13 repelling beads joined by 14 springs

Classical beads a to m move in a plane. Each of the springs ab, am, bc, bl, bm, cd, ce, ef, fg, fh, hi, hj, hk, ij has the energy r²/2, and each of the 78 pairs of beads adds 1/r³, r being their distance. Springs can cross. Enclose the lowest energy E₀.

Bounds are rounded outwards (lower ones down, upper ones up), the best c down, and energies in other dimensions up. Unless stated otherwise, gaps come from the printed bounds.

For any w > 0, 1/r³ ≥ m(w) − wr²/2 with m = (5/2)(w/3)^(3/5), and equality at w = 3/r⁵. Giving each pair a weight w leaves Σ m(w) plus a quadratic form in the positions, with the matrix Ω = L − L(w), where L is the springs' graph Laplacian and L(w) that of the weights. So Ω ⪰ 0 proves E₀ ≥ Σ m(w).

Equal weights. The degrees are 2, 4, 3, 1, 2, 3, 1, 4, 2, 2, 1, 1, 2, and det(λ − L) = λ(λ − 1)²(λ − 3)²(λ⁴ − 9λ³ + 22λ² − 12λ + 1)(λ⁴ − 11λ³ + 38λ² − 44λ + 13). Its lowest nonzero root, 0.10142, must cover the eigenvalue 13w of L(w), so w = 0.007801 (rounded down) and E₀ ≥ 5.48.

Paths. There are 14, 17, 16, 10, 12, 9 pairs at graph distances D = 1, 2, 3, 4, 5, 6. Try w = c/D⁵. By Cauchy–Schwarz a pair's r² is at most D times the sum of r² along a shortest path, so it loads each spring there by c/D⁴, shared equally among such paths. The loads, divided by c, are
bc fh: 1 + 5/16 + 7/81 + 5/256 + 9/625 + 9/1296 = 1.4398
ce ef: 1 + 3/16 + 7/81 + 10/256 + 12/625 + 9/1296 = 1.3391
bl hk: 1 + 3/16 + 2/81 + 1/256 + 2/625 + 3/1296 = 1.2216
cd fg: 1 + 2/16 + 4/81 + 2/256 + 3/625 = 1.187
ab bm hi hj: 1 + 2/16 + 2/81 + 1/256 + 2/625 + 3/1296 = 1.1591
am ij: 1
Loads up to 1 keep Ω ⪰ 0, so c ≈ 0.6945. The unrounded c gives m ≈ 1.0392, 0.1299, 0.0385, 0.0162, 0.0083, 0.0048 and E₀ ≥ 17.67. Testing Ω directly allows c = 0.7782, for 18.92.

Free weights. E is convex in the Gram matrix of the beads, so its minimum in 12 dimensions is easy to find, and its unrounded distances give the best w, here rounded down.
pairs | D | r | w | m | r in 2D
ab bm hi hj | 1 | 1.303 | 0.797 | 1.1286 | 1.31–1.32
am ij | 1 | 1.235 | 1.04 | 1.3240 | 1.21
bc fh | 1 | 1.406 | 0.546 | 0.8995 | 1.42
bl hk | 1 | 1.329 | 0.723 | 1.0645 | 1.33
cd fg | 1 | 1.311 | 0.773 | 1.1081 | 1.31
ce ef | 1 | 1.359 | 0.648 | 0.9968 | 1.37
ac cm fi fj | 2 | 2.421 | 0.036 | 0.1760 | 2.23–2.72
al ik jk lm | 2 | 2.190 | 0.0595 | 0.2379 | 1.90–2.53
bd gh | 2 | 2.296 | 0.0469 | 0.2062 | 2.34
be eh | 2 | 2.548 | 0.0279 | 0.1510 | 2.61
cf | 2 | 2.715 | 0.0203 | 0.1248 | 2.74
cl fk | 2 | 2.260 | 0.0508 | 0.2164 | 2.18
de eg | 2 | 2.192 | 0.0593 | 0.2374 | 2.12
ad dm gi gj | 3 | 3.154 | 0.0096 | 0.0796 | 2.46–3.39
ae ei ej em | 3 | 3.455 | 0.00609 | 0.0606 | 3.59–3.93
bf ch | 3 | 3.849 | 0.00355 | 0.0438 | 3.91
cg df | 3 | 3.376 | 0.00684 | 0.0650 | 3.32
dl gk | 3 | 2.996 | 0.0124 | 0.0928 | 3.40
ek el | 3 | 3.241 | 0.00838 | 0.0734 | 2.80
af ci cj fm | 4 | 4.678 | 0.00133 | 0.0243 | 4.96–5.21
bg dh | 4 | 4.379 | 0.00186 | 0.0297 | 4.14
bh | 4 | 4.978 | 0.000981 | 0.0203 | 5.22
ck fl | 4 | 4.445 | 0.00172 | 0.0284 | 3.83
dg | 4 | 4.036 | 0.00279 | 0.0379 | 4.24
ag di dj gm | 5 | 5.134 | 0.000841 | 0.0185 | 5.32–5.36
ah bi bj hm | 5 | 5.778 | 0.000465 | 0.0129 | 6.14–6.54
bk hl | 5 | 5.519 | 0.000586 | 0.0149 | 5.25
dk gl | 5 | 4.936 | 0.00102 | 0.0207 | 3.62
ai aj im jm | 6 | 6.551 | 0.000248 | 0.0089 | 7.18–7.86
ak il jl km | 6 | 6.283 | 0.000306 | 0.0101 | 5.92–6.55
kl | 6 | 6.030 | 0.000376 | 0.0114 | 5.60
Ω has the diagonal 0.048, 1.054, 0.875, 0.075, 0.488, 0.875, 0.075, 1.054, 0.048, 0.048, 0.082, 0.082, 0.048, and exact elimination finds only the positive pivots 0.05, 0.202, 0.395, 0.008, 0.111, 0.149, 0.004, 0.02, 0.004, 0.0007, 0.0002, 0.0007. So E₀ ≥ 20.36. Weights of 14 digits (0.07 s) give 20.38, and with the best of 150 descents in 2D,
20.38 ≤ E₀ ≤ 20.57.

Relative to the upper bound, the gap is 73% with equal weights, 14% with paths, 8.0% with the best c and 0.92% with free weights. The relaxed optimum spans 7 dimensions (numerically), with Σx² = 76.8, 4.91, 4.78, 2.81, 2.81, 0.763, 0.763 along its principal axes. The trial has Σx² = 86.5, 12.2. Of the gap, from unrounded values, 1.8% is the quadratic form Ω, and the tangents lose 98.2%, led by the rows of al (33.0%), ad (19.9%) and ac (11.8%). The best energies found in 1D (47.10) and in 3D (20.40) obey the same bound.